Raising a lower bound for paired electrons, a few operators at a time: the π electrons of isoxazole with its C5–H8 bond stretched to 2.65 Å

Isoxazole (C₃H₃NO, SMILES c1cnoc1, with its heavy atoms numbered from the left), with its C5–H8 bond stretched from 1.07 to 2.65 Å. Bond lengths in Å: C2–N 1.30; C1–C5 1.36. We keep 6 electrons in 5 localized RHF/6-31G orbitals, and freeze the other 30. Filled in the mean field: 1 = p(O), 2 = π(C2–N), 3 = π(C1–C5). Empty: 4 = π*(C1–C5), 5 = π*(C2–N).

We keep only the states in which every orbital is empty or holds a pair (seniority zero), so that each orbital is a pseudospin. Let b_p remove the pair from orbital p, and n_p = b_p†b_p. Operators on different orbitals commute, b_p b_p = 0 and b_p b_p† = 1 − n_p. Then H = Σ ε_p n_p + Σ_(p<q) [V_pq n_p n_q + K_pq (b_p†b_q + b_q†b_p)], where ε is the energy of a pair, V the repulsion of two pairs and K the exchange integral. It is defined by these rounded values, in millihartree, and any others are zero.
ε1 = −4170, ε2 = −3651, ε3 = −3447, ε4 = −2916, ε5 = −2917
V12 = 1197, V13 = 1079, V14 = 1324, V15 = 1150, V23 = 1031, V24 = 1018, V25 = 1585, V34 = 1466, V35 = 1134, V45 = 1085
K12 = 11, K13 = 12, K14 = 59, K15 = 29, K23 = 20, K24 = 24, K25 = 135, K34 = 113, K35 = 38, K45 = 29

E₀ is the lowest energy of this H for 3 pairs. Leaving out states can only raise the energy, so a lower bound for this H is not one for the whole active space. ⟨H⟩ is linear in the moments, the expectation values of normal-ordered products. As H is real, we can take the state to be real, so that a product and its adjoint have the same moment. Minimizing ⟨H⟩ over all values of the moments that meet a chosen set of necessary conditions is a semidefinite program, and gives a lower bound (the moment or sum-of-squares hierarchy, or bootstrap).

The conditions that we impose are:
- Products of occupations have the moments of some probability distribution over determinants with 3 pairs. Any other moment has the box bounds ±0.5.
- The square O†O has ⟨O†O⟩ ≥ 0 for every real combination O of the operators in a chosen basis, so that their moment matrix ⟨A†B⟩ is positive semidefinite. The basis can hold products of b, b† and n on up to two orbitals. The matrix has a block for each change in the number of pairs: b (with nb), b† (with nb†), b†b (with 1, n and nn), bb and b†b†. A moment enters the program when it first appears in H or in a condition, so a larger basis can bring new unknowns. So we test a candidate on the known part of its matrix, leaving out the operators whose products with it are new moments.

This H is small enough to diagonalize, so we do that first. To make a trial state, we take the main kets of the exact lowest state, and optimize and round their amplitudes. This trial state, which we don't normalize, gives an upper bound. Its kets list the orbitals that hold a pair.
ψ = 200|1 2 3⟩ − 33|1 3 5⟩ − 29|1 2 4⟩ − 8|2 3 4⟩ − 5|1 2 5⟩ + 5|1 4 5⟩ − 3|1 3 4⟩ − 3|2 3 5⟩ + |3 4 5⟩
Its energy is U ≈ −8003.325, and its correlation energy, counted from its first ket, is 42. The orbitals hold 2.00, 1.95, 1.96, 0.04 and 0.05 electrons. By the gap we mean U minus the lower bound, and by a gain or loss a rise or fall of the lower bound. We also use E₀ to judge our progress and decide when to stop.

We start with these operators in the basis:
Block b†: b1†, b2†, b3†, b4†, b5†
The bound is then −8024.09.

At each step we look for single operators or small groups that would rule out the current minimizer, and shortlist them, mainly by cheap estimates that use ψ. We try each candidate by solving again, and keep the one that raises the bound most per operator. Those that we show or work through are picked afterwards: the winner, and a sample that favours large gains and violations. Choices are made before rounding, and ties or very near ties are broken arbitrarily. Gains, losses and computed bounds follow from the rounded gaps, so a very small gain or loss shows as zero. Moments, matrix entries, weights and other diagnostics are each rounded from unrounded values, so they can disagree in the last digits, or show as zero when small. Numbers are computed in floating point unless they are called proved. Proved bounds are rounded outwards, and the windows between them come from the printed numbers, as do percentages. By the minimizer we mean the optimal moments, taken near their analytic centre if they aren't unique.

The dual solution is a certificate: it writes ⟨H⟩ as the bound plus nonnegative terms, such as weighted squares. A term's slack is its value in ψ, so the slacks add up to the gap and show where the bound, or ψ, falls short. In a tight certificate, an operator's square can therefore have a large weight only if the operator nearly annihilates ψ. A certificate's split into squares isn't unique, so squares that we quote in different places can come from different splits.

Step 1. The gap is 20.76. We try 15 candidates, and show 8.
Terms with most slack, taking at most one from each block: 38(0.5 + ⟨b4†b5⟩) has 19.
(a) The minimizer has ⟨b4†b5⟩ = −0.5 (0.01 in ψ; coefficient 58 in ⟨H⟩, counting every term with this moment), ⟨n4⟩ = 0.02, ⟨n5⟩ = 0.02 and ⟨n4n5⟩ = 0.02. For O = b4†b5 + 0.8 n4 + 0.3,
⟨O†O⟩ = [⟨n5⟩ − ⟨n4n5⟩] + 0.64⟨n4⟩ + 0.09 + 2.2⟨b4†b5⟩ + 0.48⟨n4⟩ = 0.00 + 0.01 + 0.09 − 1.10 + 0.01 = −0.99, against 0.16 in ψ.
Adding the constant, n4 and b4†b5 would constrain ⟨b4†b5⟩, whose box-bound term has slack 19.0. They gain 18.30.
(b) For O = n4b5† + 0.4 b4†,
⟨O†O⟩ = [⟨n4⟩ − ⟨n4n5⟩] + 0.16[1 − ⟨n4⟩] + 0.8⟨b4†b5⟩ = 0.00 + 0.16 − 0.40 = −0.24, against 0.18 in ψ.
Adding n4b5† would bring in the new moments ⟨n4b1†b5⟩, ⟨n4b2†b5⟩ and ⟨n4b3†b5⟩, and constrain ⟨b4†b5⟩, whose box-bound term has slack 19.0. It gains 13.72.
(c) For O = b4 + b5,
⟨O†O⟩ = ⟨n4⟩ + ⟨n5⟩ + 2⟨b4†b5⟩ = 0.02 + 0.02 − 1.00 = −0.96, against 0.06 in ψ.
Adding b4 and b5 would constrain ⟨b4†b5⟩, whose box-bound term has slack 19.0. They gain 17.76.
Gains from other candidates: the constant and b5†b4 → 13.63; the constant, b5†b4 and n5 → 18.46; b5†b4 and n5 → 18.46; n4b5† and n5b4† → 18.62; n5b4† → 13.17.
We keep n4b5†. The new certificate has n4b5† in the square of n4b5† + 0.17 b4†, with weight 107, and its cross terms with n4b5† supply 36 of the coefficient 58 of ⟨b4†b5⟩ in ⟨H⟩.

Step 2. The gap is 7.04. We try 22 candidates, and show 8.
(a) The minimizer has ⟨b4†b5⟩ = −0.16 (0.01 in ψ; coefficient 58 in ⟨H⟩), ⟨n4⟩ = 0.03, ⟨n5⟩ = 0.03 and ⟨n4n5⟩ = 0. For O = n4b5† + n5b4†,
⟨O†O⟩ = [⟨n4⟩ − ⟨n4n5⟩] + [⟨n5⟩ − ⟨n4n5⟩] + 2⟨b4†b5⟩ = 0.03 + 0.03 − 0.32 = −0.26, against 0.061 in ψ.
Adding n5b4† would bring in the new moments ⟨n5b1†b4⟩, ⟨n5b2†b4⟩ and ⟨n5b3†b4⟩. It gains 4.90.
(b) For O = n4 + b4†b5,
⟨O†O⟩ = ⟨n4⟩ + [⟨n5⟩ − ⟨n4n5⟩] + 2⟨b4†b5⟩ = 0.03 + 0.03 − 0.32 = −0.26, against 0.062 in ψ.
Adding n4 and b4†b5 gains 4.58.
Gains from other candidates: b3†b5 and n4 → 1.12; b5†b4 and n5 → 4.74; b4 and b5 → 4.06; n4b3 and n4b5 → 3.25; n5b3† → 2.31; b3b4 and b4b5 → 3.25.
We keep n5b4†. The new certificate has n5b4† in the square of n4b5† + 0.87 n5b4†, with weight 22, and its cross terms with n5b4† supply 38 of the coefficient 58 of ⟨b4†b5⟩ in ⟨H⟩.

If a square averages to −v at the minimizer, forcing it up to zero should raise the bound by about kv²/2, where k is its stiffness. A new operator often gains more than that, since it allows other squares too. One extra solve gives the stiffness of every square: 1/k = gᵀ(∇²Φ)⁻¹g, where g is the gradient of that average with respect to the independent moments, and Φ = −μ Σ log det is the interior-point solver's barrier, summed over the blocks and scalar inequalities, at the central path's point with μ = gap/200. These estimates can be a poor guide, so we leave them out at steps where box bounds account for much of the gap, and out of a step's table, or its set of worked examples, if that has an estimate far above the gap.

Step 3. The gap is 2.135. We try 23 candidates, and show 9.
(a) The minimizer has ⟨n2n4⟩ = 0.0228 (0.0215 in ψ), ⟨n5b2†b4⟩ = 0.0033 (−0.001 in ψ; coefficient 0 in ⟨H⟩), ⟨n4⟩ = 0.0228, ⟨n5⟩ = 0.030, ⟨n4n5⟩ = 0.002 and ⟨b2†b4⟩ = −0.021. For O = n4b2† − 0.1 n5b4† + 0.03 b4†,
⟨O†O⟩ = [⟨n4⟩ − ⟨n2n4⟩] + 0.01[⟨n5⟩ − ⟨n4n5⟩] + 0.0009[1 − ⟨n4⟩] − 0.2⟨n5b2†b4⟩ + 0.06⟨b2†b4⟩ − 0.006[⟨n5⟩ − ⟨n4n5⟩] = 0.00000 + 0.00028 + 0.00088 − 0.00066 − 0.00126 − 0.00017 = −0.00093, against 0.0011 in ψ.
Adding n4b2† would bring in the new moments ⟨n4b1†b2⟩ and ⟨n4b2†b3⟩, and give the enlarged matrix the lowest eigenvalue −0.0016, whose eigenvector's square has stiffness 430, which suggests a gain of 0.001. It gains 0.002.
(b) The minimizer has ⟨n3n4⟩ = 0 (0.0018 in ψ) and ⟨b3†b5⟩ = −0.040 (−0.024 in ψ; coefficient 76 in ⟨H⟩). For A = b3†b4† and B = b4†b5†,
⟨A†A⟩ = 1 − ⟨n3⟩ − ⟨n4⟩ + ⟨n3n4⟩ = 0
⟨A†B⟩ = ⟨b3†b5⟩ − ⟨n4b3†b5⟩ = −0.043, ⟨B†B⟩ = 1 − ⟨n4⟩ − ⟨n5⟩ + ⟨n4n5⟩ = 0.95
So O = A + 0.05B has ⟨O†O⟩ = −0.0019, against 0.00059 in ψ.
Adding b3†b4† and b4†b5† would give eigenvalue −0.0019 and stiffness 200000, so we expect 0.36. They gain 0.514.
(c) The minimizer has ⟨n3n4⟩ = 0 (0.0018 in ψ) and ⟨b3†b5⟩ = −0.040 (−0.024 in ψ; coefficient 76 in ⟨H⟩). For A = b3†, B = n4b3† and C = b5†,
⟨A†A⟩ = 1 − ⟨n3⟩ = 0.0228
⟨A†B⟩ = ⟨n4⟩ − ⟨n3n4⟩ = 0.0228, ⟨B†B⟩ = ⟨n4⟩ − ⟨n3n4⟩ = 0.0228
⟨A†C⟩ = ⟨b3†b5⟩ = −0.040, ⟨B†C⟩ = ⟨n4b3†b5⟩ = 0.003, ⟨C†C⟩ = 1 − ⟨n5⟩ = 0.97
So O = A − B + 0.04C has ⟨O†O⟩ = −0.0019, against 0.00025 in ψ.
Adding n4b3† would bring in the new moments ⟨n4b1†b3⟩ and ⟨n4b2†b3⟩, and give eigenvalue −0.0012 and stiffness 510000, so we expect 0.37. It gains 0.514.
Gains from other candidates: b4†b3, n4 and b4†b5 → 0.277; b5†b3, b5†b4 and n5 → 0.826; b2, b4 and b5 → 0.066; b3, b4 and b5 → 0.069; n3b1† → 0.023; b1†b5† and b4†b5† → 0.019.
We keep n4b3†.

Step 4. The gap is 1.621. We try 22 candidates, and show 11.
Terms with most slack: the square of n4b3† + 0.97 b1† + 0.87 n4b5† + 0.7 b2† + … with weight 31 has 1.25.
(a) The minimizer has ⟨b4†b5⟩ = −0.023 (0.006 in ψ; coefficient 58 in ⟨H⟩), ⟨n2⟩ = 0.97, ⟨n4⟩ = 0.021, ⟨n5⟩ = 0.030, ⟨n2n5⟩ = 0.00, ⟨n4n5⟩ = 0.002, ⟨b2†b4⟩ = −0.021, ⟨b2†b5⟩ = −0.162 and ⟨n5b2†b4⟩ = 0.003. For O = n5 + 0.8 b5†b4 + 0.2 b5†b2,
⟨O†O⟩ = ⟨n5⟩ + 0.64[⟨n4⟩ − ⟨n4n5⟩] + 0.04[⟨n2⟩ − ⟨n2n5⟩] + 1.6⟨b4†b5⟩ + 0.4⟨b2†b5⟩ + 0.32[⟨b2†b4⟩ − ⟨n5b2†b4⟩] = 0.030 + 0.012 + 0.039 − 0.037 − 0.065 − 0.008 = −0.029, against 0.022 in ψ.
Adding b5†b2, b5†b4 and n5 would give eigenvalue −0.017 and stiffness 4100, so we expect 0.59. They gain 0.305.
(b) The minimizer has ⟨n3⟩ = 0.98, ⟨n3n5⟩ = 0.03, ⟨b3†b4⟩ = −0.143, ⟨b3†b5⟩ = −0.026 and ⟨n5b3†b4⟩ = −0.003. For O = b5†b4 + 0.6 n5 + 0.2 b5†b3,
⟨O†O⟩ = [⟨n4⟩ − ⟨n4n5⟩] + 0.36⟨n5⟩ + 0.04[⟨n3⟩ − ⟨n3n5⟩] + 1.2⟨b4†b5⟩ + 0.4[⟨b3†b4⟩ − ⟨n5b3†b4⟩] + 0.24⟨b3†b5⟩ = 0.019 + 0.011 + 0.038 − 0.028 − 0.056 − 0.006 = −0.022, against 0.016 in ψ.
Adding b5†b3, b5†b4 and n5 would give eigenvalue −0.017 and stiffness 27000, so we expect 3.9, except that a gain can't exceed the gap. They gain 0.801.
Gains from other candidates: b4†b2, n4 and b4†b5 → 0.776; b4†b3, n4 and b4†b5 → 0.252; b2, b5 and n4b3 → 0.056; b3, b4 and b5 → 0.103; n4b1, n4b3 and n4b5 → 0.039; n3b1† → 0.018; n4b2† → 0.002; n5b2† → 0.193; n5b3† → 0.014.
We keep b5†b3, b5†b4 and n5. To see why b5†b4 and b5†b3 go together, note that b5†b4|1 2 4⟩ = b5†b3|1 2 3⟩. These kets have amplitudes −29 and 200 in ψ, so they cancel in b5†b4 + 0.14 b5†b3. Its square averages to 0.0018 in ψ, against 0.022 for b5†b4 alone. The new certificate has b5†b3 in the square of b5†b4 + 0.31 n5 + 0.15 b5†b3, with weight 61.

Step 5. The gap is 0.820. We try 22 candidates, and show 8.
Slack in each block or other part of the certificate, leaving out any that rounds to zero: determinants 0.18, b†b 0.37, b† 0.27.
Terms with most slack: the square of b5†b4 + 0.31 n5 + 0.15 b5†b3 with weight 61 has 0.37; the square of b2† + 0.6 b1† + 0.23 n4b3† + 0.18 b5† + … with weight 623 has 0.14.
(a) The minimizer has ⟨n5⟩ = 0.0282 (0.0273 in ψ) and ⟨b2†b4⟩ = −0.024 (−0.015 in ψ; coefficient 48 in ⟨H⟩). For A = b2†, B = n5b2† and C = b4†,
⟨A†A⟩ = 1 − ⟨n2⟩ = 0.02751
⟨A†B⟩ = ⟨n5⟩ − ⟨n2n5⟩ = 0.02751, ⟨B†B⟩ = ⟨n5⟩ − ⟨n2n5⟩ = 0.02751
⟨A†C⟩ = ⟨b2†b4⟩ = −0.024, ⟨B†C⟩ = ⟨n5b2†b4⟩ = 0.000, ⟨C†C⟩ = 1 − ⟨n4⟩ = 0.98
So O = A − B + 0.02C has ⟨O†O⟩ = −0.00057, against 0.000034 in ψ.
Adding n5b2† would bring in the new moments ⟨n5b1†b2⟩, ⟨n5b2†b3⟩ and ⟨n4n5b2†b3⟩, and give eigenvalue −0.00039 and stiffness 1700000, so we expect 0.13. It gains 0.180.
(b) The minimizer has ⟨b4†b5⟩ = −0.005 (0.006 in ψ; coefficient 58 in ⟨H⟩). For A = n5, B = b5†b4 and C = b5†b2,
⟨A†A⟩ = ⟨n5⟩ = 0.0282
⟨A†B⟩ = ⟨b4†b5⟩ = −0.0048, ⟨B†B⟩ = ⟨n4⟩ − ⟨n4n5⟩ = 0.022
⟨A†C⟩ = ⟨b2†b5⟩ = −0.1616, ⟨B†C⟩ = ⟨b2†b4⟩ − ⟨n5b2†b4⟩ = −0.024, ⟨C†C⟩ = ⟨n2⟩ − ⟨n2n5⟩ = 0.972
So O = A + 0.4B + 0.18C has ⟨O†O⟩ = −0.0023, against 0.0075 in ψ.
Adding b5†b2 would bring in the new moment ⟨n5b2†b3⟩, and give eigenvalue −0.0020 and stiffness 35000, so we expect 0.070. It gains 0.051.
Gains from other candidates: the constant and b1†b5 → 0.023; the constant, b1†b5 and b4†b5 → 0.027; n4b2† → 0.039; n5b3† → 0.020; b3b5 and b4b5 → 0.019; b1†b4† and b3†b4† → 0.083.
We keep n5b2†.

Step 6. The gap is 0.640. We try 22 candidates, and show 9.
add | lowest eigenvector of the enlarged matrix | eigenvalue −v | eigenvector's square in ψ | k | kv²/2 | gain
1, b1†b5 | b1†b5 + 0.019 + … | −0.00034 | 0.000042 | 770000 | 0.045 | 0.021
n1, b1†b5 | b1†b5 + 0.019 n1 + … | −0.00034 | 0.000041 | 770000 | 0.045 | 0.021
b2†b4, b3†b4 | b2†b4 + 0.2 b5†b4 − 0.1 b3†b4 + … | −0.00057 | 0.000044 | 190000 | 0.031 | 0.022
b5†b2 | 0.7 n5 + 0.7 b5†b4 + 0.1 b5†b2 + 0.1 b5†b3 | −0.010 | 0.0014 | 30000 | 1.5 | 0.329
n4b1† | 0.9 b1† − 0.5 n4b1† + … | −0.00021 | 0.000012 | 5100000 | 0.11 | 0.083
n5b3† | 0.8 n5b3† + 0.4 b3† + 0.4 n4b3† + 0.1 n5b4† + … | −0.0012 | 0.00028 | 44000 | 0.032 | 0.017
b2b5, b3b5, b4b5 | 0.8 b4b5 − 0.6 b2b5 + 0.2 b3b5 | −0.0011 | 0.00016 | 50000 | 0.030 | 0.031
b3b5, b4b5 | b4b5 + 0.1 b3b5 | −0.00060 | 0.000029 | 170000 | 0.031 | 0.016
b1†b4†, b3†b4† | 0.9 b1†b4† − 0.5 b3†b4† | −0.00025 | 0.000003 | 5200000 | 0.16 | 0.083
We keep b5†b2. Note that n5|1 3 5⟩ = b5†b2|1 2 3⟩. These kets have amplitudes −33 and 200 in ψ, so they cancel in n5 + 0.17 b5†b2. Its square averages to 0.00084 in ψ, against 0.027 for n5 alone. The new certificate has b5†b2 in the square of b5†b4 + 0.79 n5 + 0.16 b5†b3 + 0.14 b5†b2, with weight 25, and its cross terms with b5†b2 supply 7.2 of the coefficient 48 of ⟨b2†b4⟩ in ⟨H⟩.

Step 7. The gap is 0.311. We try 23 candidates, and show 6.
Terms with most slack: the square of b1† + 0.99 n4b3† + 0.19 b4† + 0.15 n5b2† + … with weight 443 has 0.11; the square of b5†b4 + 0.6 n5 + 0.16 b5†b3 + 0.11 b5†b2 with weight 34 has 0.08.
The off-diagonal moments that lower the minimizer's energy most, relative to ψ, are ⟨b3†b5⟩ = −0.0274 (−0.0241 in ψ; coefficient 76 in ⟨H⟩), ⟨b1†b5⟩ = −0.018 (−0.014 in ψ; coefficient 58 in ⟨H⟩) and ⟨b4†b5⟩ = 0.0060 (0.0064 in ψ; coefficient 58 in ⟨H⟩).
add | eigenvector | −v | in ψ | k | kv²/2 | gain
1, b3†b4, n4 | 0.7 b5†b4 + 0.7 b3†b4 + 0.1 b5†b3 + 0.1 + … | −0.0013 | 0.00084 | 68000 | 0.057 | 0.073
b5†b1 | n5 − 0.2 b5†b4 + 0.2 b5†b2 + 0.012 b5†b1 | −0.00012 | 0.000022 | 18000 | <0.001 | 0.001
n4b1† | 0.9 b1† − 0.5 n4b1† + … | −0.00020 | 0.000011 | 5500000 | 0.11 | 0.073
n4b2† | 0.6 n4b2† − 0.6 b2† − 0.6 n5b2† − 0.2 b5† + … | −0.0018 | 0.00001 | 4800 | 0.008 | 0.004
b2b5, b3b5, b4b5 | 0.9 b2b5 + 0.3 b4b5 − 0.1 b3b5 | −0.00044 | 0.00017 | 29000 | 0.003 | 0.003
b1†b4†, b3†b4† | 0.9 b1†b4† − 0.5 b3†b4† | −0.00024 | 0.000004 | 5600000 | 0.16 | 0.073
We keep n4b1†. The new certificate has n4b1† in the square of n4b1† − 0.54 b1† + 0.019 b4† + …, with weight 3152, and its cross terms with n4b1† supply all of the coefficient 118 of ⟨b1†b4⟩ in ⟨H⟩.

Step 8. The gap is 0.238. We try 22 candidates, and show 10.
add | eigenvector | −v | in ψ | k | kv²/2 | gain
1, b3†b4 | 0.7 b5†b4 + 0.7 b3†b4 + 0.1 b5†b3 + 0.09 + … | −0.0011 | 0.0011 | 60000 | 0.036 | 0.032
1, b3†b4, n4 | 0.7 b3†b4 + 0.7 b5†b4 + 0.1 b5†b3 + 0.1 + … | −0.0013 | 0.00082 | 68000 | 0.057 | 0.072
b2†b4 | 0.9 n5 + 0.4 b2†b4 + 0.1 b5†b2 − 0.1 b5†b4 | −0.00023 | 0.00010 | 54000 | 0.001 | 0.003
n4b2† | 0.6 n4b2† − 0.6 b2† − 0.6 n5b2† − 0.2 b5† + … | −0.0015 | 0.00001 | 5300 | 0.006 | 0.004
n5b3† | 0.6 n5b3† − 0.6 b3† − 0.6 n4b3† − 0.2 b4† + … | −0.0015 | 0.00004 | 14000 | 0.016 | 0.009
b1b4, b3b4, b4b5 | 0.9 b3b4 + 0.5 b4b5 − 0.2 b1b4 | −0.00062 | 0.000041 | 21000 | 0.004 | 0.028
b1†b4†, b2†b4†, b3†b4† | 0.8 b3†b4† + 0.5 b1†b4† − 0.2 b2†b4† | −0.000059 | 0.000015 | 3100000 | 0.005 | 0.004
b2†b4†, b3†b4† | b3†b4† − 0.2 b2†b4† | −0.000045 | 0.000013 | 5400000 | 0.005 | 0.004
b2†b4†, b4†b5† | b2†b4† + 0.2 b4†b5† | −0.0016 | <0.00001 | 5100 | 0.007 | 0.004
b3†b5†, b4†b5† | b3†b5† + 0.1 b4†b5† | −0.0015 | <0.00001 | 14000 | 0.016 | 0.009
We keep the constant, b3†b4 and n4.

Step 9. The gap is 0.166. We try 22 candidates, and show 11.
Terms with most slack: the square of b3†b4 + 0.58 b5†b4 + 0.32 n5 − 0.16 n4 + … with weight 98 has 0.089; the square of n5b2† + 0.99 n4b1† + 0.18 b5† + 0.08 b2† + … with weight 466 has 0.048.
(a) The minimizer has ⟨n3n5⟩ = 0.0247 (0.0261 in ψ). For A = b3†, B = n5b3† and C = b4†,
⟨A†A⟩ = 1 − ⟨n3⟩ = 0.0206
⟨A†B⟩ = ⟨n5⟩ − ⟨n3n5⟩ = 0.0028, ⟨B†B⟩ = ⟨n5⟩ − ⟨n3n5⟩ = 0.0028
⟨A†C⟩ = ⟨b3†b4⟩ = −0.1398, ⟨B†C⟩ = ⟨n5b3†b4⟩ = −0.0038, ⟨C†C⟩ = 1 − ⟨n4⟩ = 0.978
So O = A − 0.6B + 0.14C has ⟨O†O⟩ = −0.0011, against 0.00030 in ψ.
Adding n5b3† would bring in the new moments ⟨n5b1†b3⟩ and ⟨n4n5b1†b3⟩, and give eigenvalue −0.0015 and stiffness 9900, so we expect 0.011. It gains 0.009.
(b) The minimizer has ⟨n4n5⟩ = 0.0021 (0.0006 in ψ) and ⟨n5b2†b4⟩ = −0.0016 (−0.0007 in ψ; coefficient 0 in ⟨H⟩). For A = b4†b5, B = b2†b5, C = b4†b2 and D = 1,
⟨A†A⟩ = ⟨n5⟩ − ⟨n4n5⟩ = 0.0253
⟨A†B⟩ = ⟨n5b2†b4⟩ = −0.0016, ⟨B†B⟩ = ⟨n5⟩ − ⟨n2n5⟩ = 0.0265
⟨A†C⟩ = ⟨b2†b5⟩ − ⟨n4b2†b5⟩ = −0.1572, ⟨B†C⟩ = 0, ⟨C†C⟩ = ⟨n2⟩ − ⟨n2n4⟩ = 0.954
⟨A†D⟩ = ⟨b4†b5⟩ = 0.0056, ⟨B†D⟩ = ⟨b2†b5⟩ = −0.161, ⟨C†D⟩ = ⟨b2†b4⟩ = −0.014, ⟨D†D⟩ = 1
So O = A + 0.5B + 0.17C + 0.08D has ⟨O†O⟩ = −0.0015, against 0.0010 in ψ.
Adding b2†b5, b4†b2 and b4†b5 would bring in the new moments ⟨n2b4†b5⟩, ⟨b2†b5†b3b4⟩ and ⟨b2†b4†b3b5⟩, and give eigenvalue −0.0016 and stiffness 5900, so we expect 0.008. They gain 0.034, and separately they gain 0.000, 0.000 and 0.000.
Gains from other candidates: n2, b2†b4 and n2n4 → 0.015; n2, n2n4 and n2n5 → 0.002; b2†b4 → 0.005; b4†b2, b4†b3 and b4†b5 → 0.004; n2n3 → 0.001; n5b1† → 0.000; n4b2† → 0.002; b2†b4† and b3†b4† → 0.002; b3†b5† and b4†b5† → 0.009.
We keep b2†b5, b4†b2 and b4†b5.

With 15 operators added, the bound is −8003.457 and the gap is 0.132. We stop here, because little is left to gain in this way.

Gains from completing one block: b†b → 0.080; b → 0.080; b† → 0.034; bb → 0.017; b†b† → 0.029.
Putting every allowed operator into the basis would leave a gap of 0.052.

To see which of the first 8 choices still matter, we take each out of the final basis in turn:
operators | gain when added | loss if removed now
n4b5† | 13.72 | 0.004
n5b4† | 4.90 | 0.002
n4b3† | 0.514 | 0.467
b5†b3, b5†b4, n5 | 0.801 | 0.467
n5b2† | 0.180 | 0.460
b5†b2 | 0.329 | 0.295
n4b1† | 0.073 | 0.072
1, b3†b4, n4 | 0.072 | 0.104

The sum-of-squares certificate for the conditions that we chose, rounded to rational numbers and verified in exact arithmetic, proves E₀ ≥ −8003.458. These are some of its main squares:
weight | operator | slack
3142 | n4b1† − 0.54 b1† + … | 0.013
1283 | b2† − 0.98 n5b2† + … | 0.006
1164 | b3† − 0.99 n4b3† + 0.03 b5† − 0.03 n4b5† + … | 0.001
785 | b1† + 0.04 b4† + … | 0.015
768 | b2†b5 − 0.25 n5 − 0.14 b5†b4 + 0.16 + … | 0.039
30 | n5b2† + 0.63 n4b3† + 0.16 b5† + 0.09 b4† + … | 0.0002
Note that b1†|2 3 4⟩ = b4†|1 2 3⟩. These kets have amplitudes −8 and 200 in ψ, so they cancel in b1† + 0.04 b4†. Its square averages to 0.00022 in ψ, against 0.0018 for b1† alone.
Note that b2†b5|1 3 5⟩ = |1 2 3⟩. These kets have amplitudes −33 and 200 in ψ, so they cancel in b2†b5 + 0.17. Its square averages to 0.00082 in ψ, against 0.027 for b2†b5 alone.
Note that n5b2†|1 3 5⟩ = b5†|1 2 3⟩. These kets have amplitudes −33 and 200 in ψ, so they cancel in n5b2† + 0.17 b5†. Its square averages to 0.00003 in ψ, against 0.027 for n5b2† alone.

With the trial state, we have proved −8003.458 ≤ E₀ ≤ −8003.324, a window of 0.134, or 0.32% of ψ's correlation energy. Our earlier diagonalization gave E₀ ≈ −8003.377, so the lower bound is off by 0.081 and the upper by 0.053.